Ground-state bootstrap of coupled anharmonic modes

On the whole of ℝ⁴, with ħ = 1, H = 0.125p_x² + 0.5p_y² + 0.5p_z² + 0.5p_w² + V and
  V = 0.25x⁴ + y⁴ + 0.5z² + 0.5z⁴ + w² + w⁴ + 0.25xyzw − 0.5yz.
Bound the ground energy E₀ on both sides.

Bounds, including derived ones, are rounded outwards (lower ones down, upper ones up). Widths, growth factors and percentages come from the printed numbers, and keep two significant digits.

The ground state is invariant under (y, z) → (−y, −z) and (x, w) → (−x, −w). The partial derivatives of V are
  V_x = x³ + 0.25yzw
  V_y = 0.25xzw + 4y³ − 0.5z
  V_z = 0.25xyw + 2z³ − 0.5y + z
  V_w = 0.25xyz + 4w³ + 2w
Stationarity, ⟨[H, O]⟩ = 0, gives
  O = xp_x: ⟨p_x²⟩ = 4⟨x⁴⟩ + ⟨xyzw⟩
  O = yp_y: ⟨p_y²⟩ = 0.25⟨xyzw⟩ + 4⟨y⁴⟩ − 0.5⟨yz⟩
  O = zp_z: ⟨p_z²⟩ = 0.25⟨xyzw⟩ + 2⟨z⁴⟩ − 0.5⟨yz⟩ + ⟨z²⟩
  O = wp_w: ⟨p_w²⟩ = 0.25⟨xyzw⟩ + 4⟨w⁴⟩ + 2⟨w²⟩
  O = 4xp_w − wp_x: −⟨x³w⟩ + ⟨x²yz⟩ + 16⟨xw³⟩ − 0.25⟨yzw²⟩ + 8⟨xw⟩ = 0
  O = yp_z − zp_y: 0.25⟨xy²w⟩ − 0.25⟨xz²w⟩ − 4⟨y³z⟩ + 2⟨yz³⟩ − 0.5⟨y²⟩ + ⟨yz⟩ + 0.5⟨z²⟩ = 0
So E₀ = ⟨ε⟩, with ε = 0.75x⁴ + 0.75xyzw + 3y⁴ + 1.5z⁴ + 3w⁴ − yz + z² + 2w².

Every state has ⟨O†O⟩ ≥ 0, and the ground state also has ⟨O†[H, O]⟩ ≥ 0, as O cannot lower its energy. For O = ∂_x + W, with a polynomial W, these are ⟨P⟩ ≥ 0 and ⟨N⟩ ≥ 0, where
  P = 4xV_x + W² − W_x, N = ½V_xx − 2WV_x + 0.125W_x² + 0.5W_y² + 0.5W_z² + 0.5W_w², and likewise in the other variables, with their own ⟨p²⟩ from above as the first term of P.

From below:
  O = ∂_x + 1.2x: P₁ = 4x⁴ + xyzw + 1.44x² − 1.2
  O = ∂_y + 1.2y − 0.2z: P₂ = 0.25xyzw + 4y⁴ + 1.44y² − 0.98yz + 0.04z² − 1.2
  O = ∂_z − 0.2y + 1.3z: P₃ = 0.25xyzw + 2z⁴ + 0.04y² − 1.02yz + 2.69z² − 1.3
  O = ∂_w + 1.7w: P₄ = 0.25xyzw + 4w⁴ + 4.89w² − 1.7
  ε − 0.125P₁ − 0.5P₂ − 0.5P₃ − 0.5P₄ = 0.25x⁴ + 0.25xyzw + y⁴ + 0.5z⁴ + w⁴ − 0.18x² − 0.74y² − 0.365z² − 0.445w² + 2.25
This equals 1.92 + Σ vᵀGv, where the positive pivots of G's Gaussian elimination show that it is a sum of squares:
  v = (w², z², y², x², 1), G = [1, 0, 0, −0.08, −0.2225; 0, 0.5, −0.06, 0, −0.1825; 0, −0.06, 1, 0, −0.37; −0.08, 0, 0, 0.25, −0.09; −0.2225, −0.1825, −0.37, −0.09, 0.33], pivots ≈ 1.0, 0.50, 0.99, 0.24, 0.011
  v = (yz, xw), G = [0.12, 0.125; 0.125, 0.16], pivots ≈ 0.12, 0.030
Hence E₀ ≥ 1.92.

From above:
  O = ∂_x + 2.8x: N₅ = −5.6x⁴ − 1.4xyzw + 1.5x² + 0.98
  O = ∂_y + 2.7y: N₆ = −1.35xyzw − 21.6y⁴ + 6y² + 2.7yz + 3.645
  O = ∂_z + 2.1z: N₇ = −1.05xyzw − 8.4z⁴ + 2.1yz − 1.2z² + 2.705
  O = ∂_w + 2.6w: N₈ = −1.3xyzw − 20.8w⁴ − 4.4w² + 4.38
  −ε − 0.2N₅ − 0.2N₆ − 0.3N₇ − 0.2N₈ = 0.37x⁴ + 0.375xyzw + 1.32y⁴ + 1.02z⁴ + 1.16w⁴ − 0.3x² − 1.2y² − 0.17yz − 0.64z² − 1.12w² − 2.6125
This equals −3.5 + Σ vᵀGv:
  v = (w², z², yz, y², x², 1), G = [1.16, 0, 0, −0.1, 0, −0.56; 0, 1.02, 0, −0.1, −0.1, −0.32; 0, 0, 0.2, 0, 0, −0.085; −0.1, −0.1, 0, 1.32, 0, −0.6; 0, −0.1, 0, 0, 0.37, −0.15; −0.56, −0.32, −0.085, −0.6, −0.15, 0.8875], pivots ≈ 1.2, 1.0, 0.20, 1.3, 0.36, 0.029
  v = (yw, xz), G = [0.2, 0.1875; 0.1875, 0.2], pivots ≈ 0.20, 0.024
Hence E₀ ≤ 3.5.

Give weight 1 to x, y, z and w and weight 2 to each momentum. Both conditions, for all O up to a total weight, and stationarity, for products of two such O, form a semidefinite program in the moments. Its least and greatest ⟨H⟩ bound E₀, and its duals are checked exactly. The width between the bounds is relative to the zero-point energy, E₀ − min V ≈ 2.45.

constraints | free moments | lower | upper | width | seconds
⟨V⟩ with position moments only | 25 | −0.0038 | none | — | 0.05
weight 2, without ⟨O†[H, O]⟩ ≥ 0 | 23 | 1.93 | none | — | 0.04
weight 2 (19 operators) | 23 | 1.93 | 3.32 | 0.57 | 0.06
weight 3 (55 operators) | 79 | 2.4468 | 2.500 | 0.022 | 0.5
weight 4 (140 operators) | 209 | 2.450762 | 2.45152 | 3.1×10⁻⁴ | 14

Trial states give E₀ ≤ 2.4575 (Hartree product) and E₀ ≤ 2.450781 (15 oscillator states a variable). The bootstrap's upper bound passes the first at weight 4.

With constraints left out at weight 3, each bound's distance from the opposite end of the best interval, [2.450762, 2.450781], grows by the factor in brackets:

restriction | lower | upper
no O above weight 2 mixes variables | 2.395 (×14) | 2.529 (×1.6)
no O above weight 2 mixes three variables | 2.4459 (×1.2) | 2.500 (×1.0)
⟨O†O⟩ only without momenta | 1.06 (×350) | 3.23 (×16)
no O of weight 3 acts on z | 2.33 (×30) | 2.69 (×4.9)

The same constraints bound other means. The further columns are uncertified.

mean of | certified at weight 3 | a loose optimum at weight 2, without ⟨O†[H, O]⟩ ≥ 0 | Hartree product state
x² | [0.275, 0.295] | 0.42 | 0.29
y² | [0.276, 0.296] | 0.41 | 0.29
z² | [0.3014, 0.3115] | 0.40 | 0.31
w² | [0.2293, 0.2350] | 0.29 | 0.23
x²y² | [0.076, 0.096] | 0.17 | 0.083
z²w² | [0.069, 0.081] | 0.11 | 0.071
y²w² | [0.063, 0.077] | 0.12 | 0.067
x⁴ | [0.221, 0.234] | 0.18 | 0.22
p_x² | [0.886, 0.925] | 0.59 | 0.89

The covariance of x² and y² is in [−0.012, 0.021], which leaves its sign open. O = x − 0.11x³ has zero mean, ⟨O[H, O]⟩ ≤ 0.1054 and ⟨O²⟩ ≥ 0.2274, so E₁ − E₀ ≤ 0.464 (diagonalization gives 0.431). A Gaussian with variances 0.28, 0.28, 0.3 and 0.23 gives E₀ ≤ 2.4859, above the best upper bound by 1.4% of the zero-point energy.